Contact forces on a line: energy bounds for AAABC with masses 2 : 3 : 6

Particles on a continuous line, at zero total momentum, have H = Σpᵢ²/2mᵢ − Σgᵢⱼ δ(xᵢ − xⱼ), with ħ = 1, masses m_A = 2, m_B = 3 and m_C = 6, and couplings g_AA = 1, g_AB = 2, g_AC = 2 and g_BC = 1. Like particles are bosons. Bound the bottom E of the spectrum of AAABC, and test its stability.

Bounds given as decimals are rounded outwards (lower ones down, upper ones up), and decimal values of ε down. Percentages come from the printed numbers.

Pairs. If the kinetic energy is shared out as Σaᵢⱼpᵢⱼ², with pᵢⱼ conjugate to xᵢ − xⱼ, each attractive pair contributes at least −g²/4a. With μ the reduced mass, the naive a = 1/(8μ) drops the pairs' overall motion, and Hall and Post's a = (mᵢ + mⱼ)/(2μΣm) does not. Their optimized version also mixes spectators' momenta into each pᵢⱼ (particles are numbered alphabetically). Percentages are gaps to the best upper bound, relative to its size.
The attractive pairs AA, AB, AC and BC get a = (1/8, 5/48, 1/12, 1/16) and E ≥ 3 × (−2) + 3 × (−48/5) + 3 × (−12) − 4 = −374/5 (117%), or a = (2/15, 5/36, 8/45, 3/20) and E ≥ 3 × (−15/8) + 3 × (−36/5) + 3 × (−45/8) − 5/3 = −1373/30 (33%). With p₁₂ = (p₁ − p₂)/2, p₁₄ = (p₁ − p₄)/2 − (9/76)(p₂ + p₃) − (5/76)p₅, p₁₅ = (p₁ − p₅)/2 − (15/64)(p₂ + p₃) − (11/64)p₄ and p₄₅ = (p₄ − p₅)/2 − (1/9)(p₁ + p₂ + p₃), the shares can be a = (0.1049, 0.1944, 0.1798, 0.08195), rounded down, and E ≥ −42.32 (23%).

Orderings. Cut space into the orderings of the particles, and split each contact's g into shares y and y′ for the two orderings that meet there. In one ordering, give the particles numbers u that step up by y from left to right. Completing the squares |∂ᵢΨ + 2mᵢuᵢΨ|², with Σmu shifted to 0, absorbs those shares and leaves the energy ε = −2[Σmu² − (Σmu)²/Σm], so E ≥ min ε. One choice is y = g/2. Another is Barta's, 2mᵢuᵢ = −∂ᵢ ln ψ for ψ = exp(−Σκᵢⱼ|xᵢ − xⱼ|) with κ = μg, and then ε is ψ's local energy. Mirror images are counted together.
Here κ = 1 (AA), 12/5 (AB), 3 (AC) and 2 (BC).
ordering | ε for y = g/2 | 2mu from ψ | its ε
AAABC | −136/5 | −37/5, −27/5, −17/5, 26/5, 11 | −1923/50
AAACB | −23 | −37/5, −27/5, −17/5, 7, 46/5 | −2103/50
AABAC | −271/5 | −37/5, −27/5, 2/5, 7/5, 11 | −1579/50
AABCA | −373/15 | −37/5, −27/5, 2/5, 5, 37/5 | −1839/50
AACAB | −199/5 | −37/5, −27/5, 1, 13/5, 46/5 | −1843/50
AACBA | −352/15 | −37/5, −27/5, 1, 22/5, 37/5 | −1899/50
ABAAC | −244/5 | −37/5, −22/5, −3/5, 7/5, 11 | −1379/50
ABACA | −244/5 | −37/5, −22/5, −3/5, 5, 37/5 | −1639/50
ACAAB | −199/5 | −37/5, −5, 3/5, 13/5, 46/5 | −1583/50
BAAAC | −199/5 | −46/5, −13/5, −3/5, 7/5, 11 | −1323/50
Halving is limited by AABAC, where u = (0, 1/2, 3/2, 5/2, 7/2) and E ≥ −2[373/4 − (63/2)²/15] = −271/5 (57%). Barta's choice is limited by AAACB, and gives E ≥ −2103/50 (22%).

Best shares. Maximizing min ε, with y + y′ ≥ g at each contact, is a convex problem, whose solution is rounded here. The last column compares its multipliers with the orderings' probabilities in the best one-term trial state, each rounded so that they add up to 1.
ordering | y | ε | probability
AAABC | 0.5, 0.5, 1.484, 0.207 | −34.60 | 0.070 / 0.065
AAACB | 0.5, 0.5, 1.28, 0.793 | −34.61 | 0.095 / 0.084
AABAC | 0.5, 1.211, 0.516, 0.662 | −34.62 | 0.077 / 0.081
AABCA | 0.5, 1.332, 0.405, 1.338 | −34.62 | 0.134 / 0.133
AACAB | 0.5, 1.234, 0.72, 0.831 | −34.63 | 0.116 / 0.113
AACBA | 0.5, 1.318, 0.595, 1.169 | −34.62 | 0.146 / 0.144
ABAAC | 0.98, 0.789, 0.5, 0.731 | −34.62 | 0.074 / 0.081
ABACA | 1.062, 0.668, 0.682, 1.269 | −34.61 | 0.132 / 0.132
ACAAB | 1.205, 0.766, 0.5, 0.938 | −34.61 | 0.101 / 0.104
BAAAC | 1.02, 0.5, 0.5, 0.795 | −34.62 | 0.055 / 0.063
So E ≥ −34.63, and with six decimals in y, E ≥ −34.62 (0.35%, 0.1 s).

Upper bounds. The state exp(−Σ c × gap between neighbours) is continuous if each rate c depends only on the two groups that the gap separates, and an ordering then has weight Π1/c, as does its mirror image.
Barta's ψ has c = 37/5 (A|AABC), 46/5 (B|AAAC), 11 (C|AAAB), 64/5 (AA|ABC), 59/5 (AB|AAC), 62/5 (AC|AAB) and 81/5 (BC|AAA), and the weighted mean of its ε gives E ≤ −34.31. Rates (7.3, 9.3, 12, 12, 12, 13, 16) give −34.37, and a sum of six such terms gives −34.50 (2.1 s).

Result. The same method bounds the fragments, whose energies are the break-up thresholds. For the whole cluster, −34.62 ≤ E ≤ −34.50. The thresholds obey E(AABC) ≥ −19.60, E(AAAC) ≥ −15.50, E(AAAB) ≥ −13.23 and E(AAC) + E(AB) ≥ −10.40, and the rest are no lower than the last, so AAABC is stable by at least 14.